Building the Kantorovich potential of five electrons on 9 sites of a triangular lattice

A finite lattice model has five electrons, at most one per site. Along two unit vectors at 60°, the sites are A (2,0), B (1,1), C (2,1), D (3,1), E (0,2), F (1,2), G (2,2), H (3,2), J (1,3):

    A
   B C D
  E F G H
     J

The Coulomb pair energy 60/r is rounded to w = 60, 35, 30, 23, 20 at squared distances r² = 1, 3, 4, 7, 9. The mean occupations are ρ = A 0.3, B 0.6, C 0.9, D 0.5, E 0.3, F 0.9, G 0.9, H 0.2, J 0.4. A plan is a mixture of configurations (lists of occupied sites) with these means, and V is the least mean repulsion of any plan. No quantum state with these occupations has less.

The pair energies are
   B  C  D  E  F  G  H  J
A 60 60 35 30 35 30 23 23
B    60 30 60 60 35 23 30
C       60 35 60 60 35 35
D          23 35 60 60 30
E             60 30 20 35
F                60 30 60
G                   60 60
H                      35

Given any potential u on the sites, call a configuration's repulsion minus its sum of u its net energy. If c is the lowest of the 126 net energies, averaging gives V ≥ c + Σ u_i ρ_i. Start from the Hartree potential Σ_{j≠i} w_ij ρ_j, rounded: u = A 189, B 207, C 224, D 199, E 187, F 220, G 213, H 183, J 197. The lowest is ACEHJ, with c = 331 − 189 − 224 − 187 − 183 − 197 = −649, so V ≥ −649 + 1043.2 = 394.2.

If every lowest configuration has at most k electrons in a set S, but ρ(S) > k, raising u on S by δ gains δ(ρ(S) − k), until a fuller configuration ties. Each step scans many sets for an S with a large gain. It lists the configurations that are lowest, then one that ties with them soonest and its present net energy.
1. S = CFG has ρ = 2.7 but gets 1 from ACEHJ. ACFHJ has 2 there, at 396 − 189 − 224 − 220 − 183 − 197 = −617, so δ = 32. Now u = (189, 207, 256, 199, 187, 252, 245, 183, 197), c = −681, V ≥ 448.6.
2. S = BCDFGJ has ρ = 4.2 but gets at most 3 from ACEHJ, ACFHJ. BCFHJ has 4 there, at 428 − 207 − 256 − 252 − 183 − 197 = −667, so δ = 14. Now u = (189, 221, 270, 213, 187, 266, 259, 183, 211), c = −723, V ≥ 465.4.
3. S = FG has ρ = 1.8 but gets 1 from ACFHJ, BCFHJ. ADEFG has 2 there, at 398 − 189 − 213 − 187 − 266 − 259 = −716, so δ = 7. Now u = (189, 221, 270, 213, 187, 273, 266, 183, 211), c = −730, V ≥ 471.
4. S = CDGJ has ρ = 2.7 but gets 2 from ACFHJ, ADEFG, BCFGH, BCFHJ. BCDFJ has 3 there, at 460 − 221 − 270 − 213 − 273 − 211 = −728, so δ = 2. Now u = (189, 221, 272, 215, 187, 273, 268, 183, 213), c = −734, V ≥ 472.4.
5. S = ABCDG has ρ = 3.2 but gets at most 3 from ACFHJ, ADEFG, BCDFJ, BCFGH, BCFHJ. BCDFG has 4 there, at 520 − 221 − 272 − 215 − 273 − 268 = −729, so δ = 5. Now u = (194, 226, 277, 220, 187, 273, 273, 183, 213), c = −749, V ≥ 473.4.
6. S = CEFGJ has ρ = 3.4 but gets 3 from ADEFG, BCDFG, BCDFJ, BCDGJ, BCFGH. ACFGJ has 4 there, at 483 − 194 − 277 − 273 − 273 − 213 = −747, so δ = 2. Now u = (194, 226, 279, 220, 189, 275, 275, 183, 215), c = −755, V ≥ 474.2.
7. S = BEFGJ has ρ = 3.1 but gets 3 from ACFGJ, ADEFG, BCDFG, BCDFJ, BCDGJ, BCFGH, CDEFG. BDFGJ has 4 there, at 460 − 226 − 220 − 275 − 275 − 215 = −751, so δ = 4. Now u = (194, 230, 279, 220, 193, 279, 279, 183, 219), c = −767, V ≥ 474.6.
8. S = ABCE has ρ = 2.1 but gets at most 2 from ACFGJ, ADEFG, BCDFG, BCDFJ, BCDGJ, BCFGH, BDFGJ, CDEFG. ACEGJ has 3 there, at 398 − 194 − 279 − 193 − 279 − 219 = −766, so δ = 1. Now u = (195, 231, 280, 220, 194, 279, 279, 183, 219), c = −769, V ≥ 474.7.
9. S = BEFGJ has ρ = 3.1 but gets 3 from ACEGJ, ACFGJ, ADEFG, BCDFG, BCDFJ, BCDGJ, BCFGH, CDEFG. BCFGJ has 4 there, at 520 − 231 − 280 − 279 − 279 − 219 = −768, so δ = 1. Now u = (195, 232, 280, 220, 195, 280, 280, 183, 220), c = −772, V ≥ 474.8.

The lowest configurations can now be mixed into ρ, and such a plan attains the bound:
probability | configuration | repulsion | sum of u
0.2 | BCDFG | 60 + 30 + 60 + 35 + 60 + 60 + 60 + 35 + 60 + 60 = 520 | 1292
0.2 | BCFGH | 60 + 60 + 35 + 23 + 60 + 60 + 35 + 60 + 30 + 60 = 483 | 1255
0.1 | ACEGJ | 60 + 30 + 30 + 23 + 35 + 60 + 35 + 30 + 35 + 60 = 398 | 1170
0.1 | ACFGJ | 60 + 35 + 30 + 23 + 60 + 60 + 35 + 60 + 60 + 60 = 483 | 1255
0.1 | ADEFG | 35 + 30 + 35 + 30 + 23 + 35 + 60 + 60 + 30 + 60 = 398 | 1170
0.1 | BCDFJ | 60 + 30 + 60 + 30 + 60 + 60 + 35 + 35 + 30 + 60 = 460 | 1232
0.1 | BCFGJ | 60 + 60 + 35 + 30 + 60 + 60 + 35 + 60 + 60 + 60 = 520 | 1292
0.1 | CDEFG | 60 + 35 + 60 + 60 + 23 + 35 + 60 + 60 + 30 + 60 = 483 | 1255
Hence V = 0.2·520 + 0.2·483 + 0.1·398 + 0.1·483 + 0.1·398 + 0.1·460 + 0.1·520 + 0.1·483 = 474.8, which is 46.55 below the mean field, Σ_{i<j} w_ij ρ_i ρ_j = 521.35. Relative to that 46.55, the gap was 173% initially, 20% after step 2, 3.0% after step 5, 0.43% after step 7 and 0.21% after step 8.